A lower bound from overlapping impurity models for a hexagonal antiprism in the Hubbard model

The 12 sites have one orbital each, and the 24 bonds are 1–2–…–12, 1–3, 1–11, 1–12, 2–4, 2–12, 3–5, 4–6, 5–7, 6–8, 7–9, 8–10, 9–11 and 10–12. The Hamiltonian is H = −t Σ hᵢⱼ + U Σ nᵢ↑nᵢ↓, where hᵢⱼ = Σσ (c†ᵢσ cⱼσ + h.c.) hops along a bond. Here t = 1 and U = 6, so energies are in units of t.

We bound E₀, the lowest energy of this finite lattice model with 10 electrons, by writing H as small impurity models plus free electrons.

Bounds are rounded outwards (lower ones down, upper ones up). Gaps and their percentages come from the printed numbers.

The one-electron levels are −4, −2.732 (twice), 0 (three times), 0.732 (twice) and 2 (four times), so 10 free electrons leave an open shell, with four in the three orbitals at 0. The best determinant found, with Sᶻ = 1, gives −9.517 and a Lanczos vector of spin 0 over 627,264 determinants gives E₀ ≤ −11.704. The difference, 2.187, serves as the correlation energy.

Let P be the spin-summed density matrix of free electrons at a temperature τ. For τ = 0.7, the best of seven tried for single sites, the chemical potential is −0.10 and the occupations, each rounded from its full value, are 1.99, 1.95 (×2), 0.93 (×3), 0.47 (×2) and 0.09 (×4). In P, site i is tied to just one other orbital, its bath fᵢ ∝ Σ Pᵢⱼcⱼ over j ≠ i. Since 6n↑n↓ = 3(n − 1)² + 3(n − 1), we take from H, for each site, the two-orbital piece 3(nᵢ − 1)² − vΣσ(c†ᵢσfᵢσ + h.c.) + a(nᵢ − 1) + b(Σσ f†ᵢσfᵢσ − 1), with fᵢ normalized. What remains has no interaction, and the lowest energies of all the parts add up to a lower bound, although the fᵢ overlap. A piece's lowest energy is taken over all electron numbers. Below, fᵢ is row i of 100P, rounded and without its smallest entries, for the first of the equivalent sites; v, a and b are tuned; and the slack is the piece's mean in the symmetry-averaged trial state less its bound.

sites | fᵢ ∝ | v | a | b | energy ≥ | slack
1, 2, 3, 4, 5, 6, 7, 8, 9, 10, 11, 12 | 37c₂ + 37c₁₂ + 34c₃ + 34c₁₁ − 6c₆ − 6c₈ − 5c₄ − 5c₁₀ − 3c₅ − 3c₉ | 0.63 | 1.36 | −0.4 | −0.5838 | 0.267

The 12 pieces add up to at least −7.0056. H's one-body matrix less theirs has eigenvalues e = −2.3645, −1.1845 (twice), −1.1774 (three times), −1.1752 (twice), −0.2322 (twice) and −0.2197 (twice), and the remainder is Σ e(n − 1) over those orbitals, plus (U/2)(10 − 12) = −6. With 10 electrons Σ e(n − 1) is at least −2.657, so E₀ ≥ −6 − 2.657 − 7.0056 = −15.6626. The 12 pieces' slacks add up to 3.204, which is 81% of the 3.9586 between this and the upper bound.

With P unrounded, τ sets how far the baths reach. A piece can also be a bond with its baths (orthogonalized to it and each other), any one-body terms and tuned shares of U. Each bound is found and verified in about 0.05 s for sites and 0.3 s for bonds, and gaps are shares of the correlation energy.

τ | neighbours' share of Σ Pᵢⱼ², i ≠ j | E₀ ≥ from 12 sites | gap | E₀ ≥ from 24 bonds | gap
0.1 | 85% | −17.151 | 249% | −14.950 | 148%
0.2 | 87% | −17.033 | 244% | −14.742 | 139%
0.3 | 91% | −16.801 | 233% | −14.352 | 121%
0.5 | 96% | −16.108 | 201% | −14.004 | 105%
0.7 | 98% | −15.658 | 181% | −14.017 | 106%
1 | 99% | −15.722 | 184% | −14.075 | 108%
2 | 99.8% | −15.708 | 183% | −14.158 | 112%

At τ = 0.5, the 48 connected triples with their baths (up to six orbitals, 14 s) give E₀ ≥ −13.148, a gap of 66%. Without baths, the bounds and gaps are −18.929 (330%) for sites, −18.207 (297%) for bonds, −16.908 (238%) for triples and −15.570 (177%) for connected sets of four. At best, −13.148 ≤ E₀ ≤ −11.704. At other U, the best of those temperatures give:

U | best determinant | E₀ ≤ | τ | E₀ ≥ from sites | gap | τ | E₀ ≥ from bonds | gap
0.5 | −17.9330 | −17.9665 | 0.1 | −18.3876 | 1257% | 0.1 | −18.2870 | 957%
1 | −16.948 | −17.080 | 0.1 | −17.933 | 646% | 0.1 | −17.784 | 533%
2 | −15.018 | −15.529 | 0.3 | −17.437 | 373% | 1 | −16.835 | 256%
4 | −11.700 | −13.220 | 2 | −16.321 | 204% | 0.5 | −15.209 | 131%
8 | −8.140 | −10.680 | 1 | −15.182 | 177% | 0.7 | −13.221 | 100%